Energy bounds for the spin-1 Heisenberg chain with copper-mean bonds

An infinite chain has spins Sₙ of length 1 (ħ = 1). A bond of type A adds 0.75 Sₙ·Sₙ₊₁ to H, and one of type B adds Sₙ·Sₙ₊₁. The letters are those of the infinite word that A → ABB, B → A generates. Bound the ground-state energy per site, e.

Bounds are rounded outwards (lower ones down, upper ones up). Gaps come from the printed bounds.

The word begins ABBAAABBABBABBAAABBAAABB. The letter counts transform by [[1, 1], [2, 0]], with leading eigenvalue 2, so A and B have frequencies 1/2 and 1/2. Counting longer words in the substituted ones gives theirs likewise. Share each term equally among the windows of three spins that hold it. H is the sum of the windows' operators, so e is at least the mean of their lowest levels.

bonds | frequency | operator | lowest level
AA | 1/4 | 0.375 S₁·S₂ + 0.375 S₂·S₃ | −1.125
AB | 1/4 | 0.375 S₁·S₂ + 0.5 S₂·S₃ | −1.3200
BA | 1/4 | 0.5 S₁·S₂ + 0.375 S₂·S₃ | −1.3200
BB | 1/4 | 0.5 S₁·S₂ + 0.5 S₂·S₃ | −1.5

So e ≥ −1.3163.

On five spins equal shares give −1.2784. Shares may depend on the word, if they still add up along the chain. These optimized and rounded ones do better:

bonds | frequency | operator | lowest level
AAAB | 1/8 | 0.04 S₁·S₂ + 0.1 S₂·S₃ + 0.08 S₃·S₄ + 0.04 S₄·S₅ | −0.3743
AABB | 1/8 | 0.28 S₁·S₂ + 0.58 S₂·S₃ + 0.6 S₃·S₄ + 0.28 S₄·S₅ | −2.4999
ABBA | 1/4 | 0.04 S₁·S₂ + 0.08 S₂·S₃ + 0.08 S₃·S₄ + 0.03 S₄·S₅ | −0.3308
BAAA | 1/8 | 0.04 S₁·S₂ + 0.1 S₂·S₃ + 0.08 S₃·S₄ + 0.05 S₄·S₅ | −0.3894
BABB | 1/8 | 0.18 S₁·S₂ + 0.34 S₂·S₃ + 0.46 S₃·S₄ + 0.28 S₄·S₅ | −1.8133
BBAA | 1/8 | 0.28 S₁·S₂ + 0.6 S₂·S₃ + 0.58 S₃·S₄ + 0.29 S₄·S₅ | −2.5143
BBAB | 1/8 | 0.28 S₁·S₂ + 0.46 S₂·S₃ + 0.34 S₃·S₄ + 0.18 S₄·S₅ | −1.8133

So e ≥ −1.2583.

From above, cut the chain into blocks in symmetrized ground states, so that cut bonds average to zero. For example, open blocks have ground energies −1.500 for A, −2.000 for B, −3.484 for AAA, −3.928 for AAB, −4.213 for ABB and −4.382 for BAB. Optimized cuts give e ≤ −0.874 for blocks of up to 2 spins, −1.032 for 4, −1.088 for 6, −1.124 for 8 and −1.139 for 10. With up to six, the main blocks are BBABB (38% of the spins), ABBAA (14%) and AABBA (14%). After 10 substitutions A and B become blocks of 1365 and 683 spins that tile the chain with the frequencies of A and B. On them, matrix-product states of bond dimension 16 have energies of at most −1675.07 and −837.67, so the mean energy over the mean length gives e ≤ −1.226.

In the optimized lower bounds below, each window may pass to the next any operator on their common spins, which can beat the shares printed above. A gap is the distance to −1.226, as a fraction of |e| ≈ 1.226.

spins | words | equal shares | gap | optimized | gap | time
3 | 4 | −1.3163 | 7.4% | −1.3163 | 7.4% | 0.1 s
4 | 6 | −1.358 | 11% | −1.313 | 7.1% | 0.3 s
5 | 7 | −1.2784 | 4.3% | −1.258 | 2.6% | 0.8 s
6 | 8 | −1.293 | 5.5% | −1.258 | 2.6% | 3 s

Hence −1.258 ≤ e ≤ −1.226. The lower bound comes from the optimized windows of five spins in this table, by a separate certificate that is not printed.